A Schur complement for the spin-1/2 XXZ model on a graph of five sites and seven bonds

The bonds ⟨ij⟩ are 1–2, 1–3, 1–4, 2–5, 3–4, 3–5, 4–5. H = Σ J [Δ SᵢᶻSⱼᶻ − SᵢˣSⱼˣ − SᵢʸSⱼʸ], in the sector whose total Sᶻ is N below its maximum. Enclose the lowest eigenvalue E₀ for
  (a) N = 2; J = 8 on 1–2, 2–5, 3–4 and 4 elsewhere; Δ = 1
  (b) N = 2; J = 4; Δ = 4
  (c) N = 2; J = 4; Δ = −1/2
  (d) N = 2; J = 4; Δ = 2

Bounds, including intermediate ones, are rounded outwards (lower ones down, upper ones up). Percentages come from the rounded numbers as printed.

(a) No off-diagonal element is positive, so by Perron–Frobenius some ground state is nonnegative and has every symmetry. Up to the site permutations (1 5) and (3 4), the amplitudes (with their weights) are ψ₁ on ↓↓↑↑↑ (2), ψ₂ on ↓↑↓↑↑ (4), ψ₃ on ↓↑↑↑↓ (1), ψ₄ on ↑↓↓↑↑ (2), ψ₅ on ↑↑↓↓↑ (1). The weight w counts the configurations that share an amplitude. H is symmetric for the squared norm Σ wψ², and ⟨H⟩ = Σ wψ(Hψ)/Σ wψ². On the amplitudes, H acts as
  (Hψ)₁ = 2ψ₁ − 4ψ₃ − 4ψ₄
  (Hψ)₂ = −6ψ₂ − 2ψ₃ − 4ψ₄ − 2ψ₅
  (Hψ)₃ = −8ψ₁ − 8ψ₂ − 6ψ₃
  (Hψ)₄ = −4ψ₁ − 8ψ₂ − 10ψ₄
  (Hψ)₅ = −8ψ₂ + 2ψ₅

Single out ψ₄, which has the lowest diagonal entry. Call its index a, and write Hₐₖ for the coefficient of ψₖ in (Hψ)ₐ. The block Q of the other amplitudes has no positive off-diagonal element. So for any positive vector u, it exceeds the diagonal matrix of the ratios dₖ = (Qu)ₖ/uₖ by a sum of squares. Eliminating those amplitudes then proves H ≥ E, if E is below every dₖ and Σₖ HₐₖHₖₐ/(dₖ − E) ≤ Hₐₐ − E. With u = (4, 6, 8, 3) the ratios are −6, −29/3, −16, −14, and E = −16.35 passes:
  16/(−6 + 16.35) + 32/(−29/3 + 16.35) ≤ 6.3340 ≤ −10 + 16.35 = 6.35.

For an upper bound, ψ = (4, 6, 8, 10, 3) has Hψ = (−64, −98, −128, −164, −42) and ⟨H⟩ = (−512 − 2352 − 1024 − 3280 − 126)/(32 + 144 + 64 + 200 + 9) = −7294/449 ≤ −16.2449. Second-order perturbation theory, Hₐₐ − Σₖ HₐₖHₖₐ/(Hₖₖ − Hₐₐ), gives −10 − 4/3 − 8 ≈ −19.333, provably too low.

Hence −16.35 ≤ E₀ ≤ −16.2449, a gap of 1.0% of the trial energy's depth below the best unsymmetrized configuration (at −6). Numerically (uncertified) E₀ ≈ −16.2533, so the lower bound has 92% of the slack.

(b) Now
  (Hψ)₁ = 4ψ₁ − 2ψ₃ − 4ψ₄
  (Hψ)₂ = −6ψ₂ − 2ψ₃ − 2ψ₄ − 2ψ₅
  (Hψ)₃ = −4ψ₁ − 8ψ₂ − 20ψ₃
  (Hψ)₄ = −4ψ₁ − 4ψ₂ − 14ψ₄
  (Hψ)₅ = −8ψ₂ − 4ψ₅

Single out ψ₃. With u = (4, 6, 6, 3) the ratios are −2, −9, −62/3, −20, and E = −21.67 passes:
  8/(−2 + 21.67) + 16/(−9 + 21.67) ≤ 1.6696 ≤ −20 + 21.67 = 1.67.

For an upper bound, ψ = (2, 3, 20, 3, 1) has Hψ = (−44, −66, −432, −62, −28) and ⟨H⟩ = (−176 − 792 − 8640 − 372 − 28)/(8 + 36 + 400 + 18 + 1) ≤ −21.6155. Second-order perturbation theory gives −20 − 1/3 − 8/7 ≈ −21.476, provably too high.

Hence −21.67 ≤ E₀ ≤ −21.6155, a gap of 3.4% of the trial energy's depth below the best unsymmetrized configuration (at −20). Numerically E₀ ≈ −21.6260, so the lower bound has 81% of the slack.

(c) Now
  (Hψ)₁ = −(1/2)ψ₁ − 2ψ₃ − 4ψ₄
  (Hψ)₂ = −(3/2)ψ₂ − 2ψ₃ − 2ψ₄ − 2ψ₅
  (Hψ)₃ = −4ψ₁ − 8ψ₂ + (5/2)ψ₃
  (Hψ)₄ = −4ψ₁ − 4ψ₂ − (1/2)ψ₄
  (Hψ)₅ = −8ψ₂ + (1/2)ψ₅

Single out ψ₂. With u = (1, …, 1) the ratios are −13/2, −3/2, −9/2, 1/2, and E = −8.06 passes:
  16/(−3/2 + 8.06) + 8/(−9/2 + 8.06) + 16/(1/2 + 8.06) ≤ 6.5554 ≤ −1.5 + 8.06 = 6.56.

For an upper bound, ψ = (5, 6, 7, 6, 6) has Hψ = (−81/2, −47, −101/2, −47, −45) and ⟨H⟩ = (−405 − 1128 − 707/2 − 564 − 270)/(50 + 144 + 49 + 72 + 36) = −5441/702 ≤ −7.7507. Second-order perturbation theory gives −3/2 − 4 − 8 − 8 = −21.5, provably too low.

Hence −8.06 ≤ E₀ ≤ −7.7507, a gap of 4.3% of the trial energy's depth below the best unsymmetrized configuration (at −1/2). Numerically E₀ ≈ −7.7577, so the lower bound has 98% of the slack.

(d) Now
  (Hψ)₁ = 2ψ₁ − 2ψ₃ − 4ψ₄
  (Hψ)₂ = −4ψ₂ − 2ψ₃ − 2ψ₄ − 2ψ₅
  (Hψ)₃ = −4ψ₁ − 8ψ₂ − 10ψ₃
  (Hψ)₄ = −4ψ₁ − 4ψ₂ − 8ψ₄
  (Hψ)₅ = −8ψ₂ − 2ψ₅

Single out ψ₃. With u = (9, 13, 16, 9) the ratios are −46/9, −102/13, −27/2, −122/9, and E = −13.68 passes:
  8/(−46/9 + 13.68) + 16/(−102/13 + 13.68) ≤ 3.6763 ≤ −10 + 13.68 = 3.68.

For an upper bound, ψ = (4, 6, 17, 7, 4) has Hψ = (−54, −80, −234, −96, −56) and ⟨H⟩ = (−432 − 1920 − 3978 − 1344 − 224)/(32 + 144 + 289 + 98 + 16) = −7898/579 ≤ −13.6407. Second-order perturbation theory gives −10 − 2/3 − 8/3 ≈ −13.333, provably too high.

Hence −13.68 ≤ E₀ ≤ −13.6407, a gap of 1.1% of the trial energy's depth below the best unsymmetrized configuration (at −10). Numerically E₀ ≈ −13.6435, so the lower bound has 93% of the slack.